Consistent marginals for the spin-(2, ½) Ising–Heisenberg sawtooth chain with single-ion anisotropy

Each cell n ∈ ℤ has spins aₙ and bₙ of lengths 2 and ½ (ħ = 1), and

H = Σₙ [aᶻₙbᶻₙ + bᶻₙaᶻₙ₊₁ + 0.5 aₙ·aₙ₊₁ − 0.5 (aᶻₙ)²].

Bound the ground-state energy per cell, e, by requiring a cluster's density matrix to look translation invariant.

Gaps and percentages come from the printed, rounded numbers, unless stated otherwise.

On the consecutive sites a₁, b₁, a₂, b₂, a₃ (written a₁…a₃), sharing each term equally among its copies gives

K = (1/2) (aᶻ₁bᶻ₁ + aᶻ₂bᶻ₂ + bᶻ₁aᶻ₂ + bᶻ₂aᶻ₃) + (1/4) (a₁·a₂ + a₂·a₃) − (1/6) [(aᶻ₁)² + (aᶻ₂)² + (aᶻ₃)²],

whose translates add up to H. The lowest sectors of K begin at −4.279202 for total Sᶻ = ±1 (70 states), −4.243 for ±2 (58) and −4.211 for ±3 (41). So e ≥ −4.2793 (bounds are verified and rounded outwards). Averaged over translations, the true state has the same reduced density matrix (marginal) on a₁b₁a₂ and a₂b₂a₃, and minimizing ⟨K⟩ under that condition raises the bound to −4.1758. To see what matters, each row below requires one more operator to have the same mean on all its copies in the cluster. Each was picked for its gain and simplicity, from up to 13 tried at that step.

operator | copies' means in the previous optimal density matrix | e ≥ | part of the full gain so far | lost if only this row is dropped (from unrounded values)
(aᶻₙ)² | 3.72, 3.50, 3.72 | −4.2083 | 69% | 61%
aᶻₙbᶻₙ | −0.85, 0.79 | −4.1901 | 86% | 0.7%
(aᶻₙ)²bᶻₙaᶻₙ₊₁ | 0.050, −0.017 | −4.1871 | 89% | 4%
bᶻₙ(aᶻₙ₊₁)³ | −0.110, −0.052 | −4.1852 | 91% | 9%
aᶻₙbᶻₙ(aᶻₙ₊₁)² | −0.021, 0.017 | −4.1821 | 94% | 5%
(aᶻₙ)³bᶻₙ | −0.084, −0.116 | −4.1777 | 98% | 4%

The multipliers of these conditions add terms that cancel between translates. Rounded, they give the certificate

K′ = 0.37 aᶻ₁bᶻ₁ + 0.63 aᶻ₂bᶻ₂ + 0.5 bᶻ₁aᶻ₂ + 0.5 bᶻ₂aᶻ₃ + 0.25 a₁·a₂ + 0.25 a₂·a₃ + 0.116 (aᶻ₁)² − 0.733 (aᶻ₂)² + 0.117 (aᶻ₃)² + 0.204 (aᶻ₁)²bᶻ₁aᶻ₂ − 0.204 (aᶻ₂)²bᶻ₂aᶻ₃ − 0.182 bᶻ₁(aᶻ₂)³ + 0.182 bᶻ₂(aᶻ₃)³ − 0.162 aᶻ₁bᶻ₁(aᶻ₂)² + 0.162 aᶻ₂bᶻ₂(aᶻ₃)² + 0.213 (aᶻ₁)³bᶻ₁ − 0.213 (aᶻ₂)³bᶻ₂.

The lowest sectors of K′ begin at −4.1819 for total Sᶻ = ±1, −4.178 for ±2 and −4.173 for ±3. So e ≥ −4.1819. The last row's −4.1777 uses the multipliers before rounding, and the full −4.1758 uses all the conditions, in separate certificates.

Matrix-product states of bond dimension χ give e ≤ −4.159 (χ = 2), −4.1676 (χ = 4) and −4.1678 (χ = 8 to 32). The best product state found has −4.0000, so the correlation energy is about 0.1678. The table's three lower bounds impose no condition, equal means for the terms of H, and equal marginals. The gap from the third to −4.1678 is given relative to the correlation energy.

best cluster tried of each length | states | no condition | terms of H | marginals | gap | time
a₁b₁a₂ | 50 | −4.417 | −4.417 | −4.417 | 149% | 0.4 s
a₁…b₂ | 100 | −5.301 | −4.417 | −4.417 | 149% | 0.1 s
a₁…a₃ | 500 | −4.2793 | −4.1901 | −4.1758 | 4.8% | 0.3 s
a₁…b₃ | 1000 | −4.886 | −4.1901 | −4.1753 | 4.5% | 1 s

Hence −4.1753 ≤ e ≤ −4.1678. The lower bound comes from the marginals on a₁…b₃, by a separate certificate that is not printed. On a₁…b₃, operators outside H close 66% of the gap left at −4.1901.

uncertified mean | optimum on 5 spins | on 6 | trial state
aᶻₙbᶻₙ | −0.008 | −0.018 | −0.006
bᶻₙaᶻₙ₊₁ | −0.008 | 0.004 | −0.006
aₙ·aₙ₊₁ | −4.543 | −4.542 | −4.500
(aᶻₙ)² | 3.778 | 3.781 | 3.814
(aᶻₙ)²bᶻₙaᶻₙ₊₁ | 0.009 | 0.053 | 0.009
bᶻₙ(aᶻₙ₊₁)³ | −0.043 | 0.004 | −0.035
aᶻₙbᶻₙ(aᶻₙ₊₁)² | 0.009 | −0.034 | 0.009
(aᶻₙ)³bᶻₙ | −0.043 | −0.085 | −0.035

With coefficient g on O = (aᶻₙ)², equal marginals within a₁…a₃ and freshly optimized trial states with χ ≤ 16 give:

g | e ≥ | e ≤ | product state | gap | ⟨O⟩ at the optimum | in the trial state
−0.25 | −3.272 | −3.236 | −3.000 | 15% | 3.328 | 3.587
−0.5 | −4.1758 | −4.1678 | −4.0000 | 4.8% | 3.778 | 3.814
−0.75 | −5.1352 | −5.1320 | −5.0000 | 2.4% | 3.880 | 3.889
−1 | −6.1110 | −6.1093 | −6.0000 | 1.6% | 3.922 | 3.925
−1.5 | −8.08234 | −8.08171 | −8.00000 | 0.77% | 3.958 | 3.959